Anderson's cluster bound for the five-state quantum Potts model on the infinite face-centred cubic lattice

Each site is bonded to its twelve nearest neighbours. Each site has one of five colours. A bond with equal colours has energy J, and each change of one site's colour has amplitude −h. Enclose the ground-state energy per site, e₀, for
  (a) J = −5; h = 3
  (b) J = −5; h = 9
  (c) J = −5; h = 6

Bounds are rounded outwards (lower ones down, upper ones up). Percentages come from the rounded numbers as printed.

(a) The lattice contains a tetrahedron, with bonds 1–2, 1–3, 1–4, 2–3, 2–4, 3–4. Let K be the same model on this cluster, with J = −20; h = 3. Its couplings total ΣJ = −120, Σh = 12, which is what H has for 4 sites, counting half of each bond at a site. The lattice's symmetries reach every site and every bond, so all copies of K add up to a multiple of H. Hence e₀ is at least K's lowest level divided by that number of sites.

No off-diagonal element is positive, so by Perron–Frobenius some ground state is nonnegative and has every symmetry. Up to the site permutations (1 2 3 4) and (1 2), and renaming the colours, the amplitudes (with their weights) are ψ₁ on AAAA (5), ψ₂ on AAAB (80), ψ₃ on AABB (60), ψ₄ on AABC (360), ψ₅ on ABCD (120). The weight w counts the configurations that share an amplitude. K is symmetric for the squared norm Σ wψ², and ⟨K⟩ = Σ wψ(Kψ)/Σ wψ². On the amplitudes, K acts as
  (Kψ)₁ = −120ψ₁ − 48ψ₂
  (Kψ)₂ = −3ψ₁ − 69ψ₂ − 9ψ₃ − 27ψ₄
  (Kψ)₃ = −12ψ₂ − 40ψ₃ − 36ψ₄
  (Kψ)₄ = −6ψ₂ − 6ψ₃ − 44ψ₄ − 12ψ₅
  (Kψ)₅ = −36ψ₄ − 12ψ₅
For any positive ψ, the lowest level is a weighted average of the entry-by-entry ratios Kψ/ψ, as the overlap of ψ with that nonnegative ground state shows. So the least ratio is a lower bound (Barta). ψ = (93, 6, 2, 1, 1) gives Kψ = (−11448, −738, −188, −104, −48), so e₀ ≥ (−3816/31)/4 = −954/31 ≥ −30.7742.

For an upper bound, give every site the unnormalized amplitudes (9, 1, 1, 1, 1). Two colours agree with probability 1313/1445, and the operator that sums all changes of a site's colour has the mean 84/85. With 6 bonds per site, e₀ ≤ −30·(1313/1445) − 3·(84/85) ≤ −30.2242.

Hence −30.7742 ≤ e₀ ≤ −30.2242, a gap of 2.3% of the trial energy's depth below the spectrum's mean (at −6).

(b) The lattice contains a tetrahedron, with bonds 1–2, 1–3, 1–4, 2–3, 2–4, 3–4. Let K be the same model on this cluster, with J = −20; h = 9. Its couplings total ΣJ = −120, Σh = 36, which is what H has for 4 sites.

Now
  (Kψ)₁ = −120ψ₁ − 144ψ₂
  (Kψ)₂ = −9ψ₁ − 87ψ₂ − 27ψ₃ − 81ψ₄
  (Kψ)₃ = −36ψ₂ − 40ψ₃ − 108ψ₄
  (Kψ)₄ = −18ψ₂ − 18ψ₃ − 92ψ₄ − 36ψ₅
  (Kψ)₅ = −108ψ₄ − 36ψ₅
ψ = (83, 32, 23, 18, 14) gives Kψ = (−14568, −5610, −4016, −3150, −2448), so e₀ ≥ (−14568/83)/4 = −3642/83 ≥ −43.8796.

For an upper bound, give every site the unnormalized amplitudes (1, 1, 1, 1, 1). Two colours agree with probability 1/5, and the operator that sums all changes of a site's colour has the mean 4. With 6 bonds per site, e₀ ≤ −30·(1/5) − 9·4 = −42.

Hence −43.8796 ≤ e₀ ≤ −42, a gap of 5.2% of the trial energy's depth below the spectrum's mean (at −6).

(c) The lattice contains a tetrahedron, with bonds 1–2, 1–3, 1–4, 2–3, 2–4, 3–4. Let K be the same model on this cluster, with J = −10; h = 3. Its couplings total ΣJ = −60, Σh = 12, which is what H has for 2 sites.

Now
  (Kψ)₁ = −60ψ₁ − 48ψ₂
  (Kψ)₂ = −3ψ₁ − 39ψ₂ − 9ψ₃ − 27ψ₄
  (Kψ)₃ = −12ψ₂ − 20ψ₃ − 36ψ₄
  (Kψ)₄ = −6ψ₂ − 6ψ₃ − 34ψ₄ − 12ψ₅
  (Kψ)₅ = −36ψ₄ − 12ψ₅
ψ = (96, 18, 9, 6, 4) gives Kψ = (−6624, −1233, −612, −414, −264), so e₀ ≥ (−69)/2 = −69/2 = −34.5.

For an upper bound, give every site the unnormalized amplitudes (7, 1, 1, 1, 1). Two colours agree with probability 2405/2809, and the operator that sums all changes of a site's colour has the mean 68/53. With 6 bonds per site, e₀ ≤ −30·(2405/2809) − 6·(68/53) ≤ −33.3834.

Hence −34.5 ≤ e₀ ≤ −33.3834, a gap of 4.1% of the trial energy's depth below the spectrum's mean (at −6).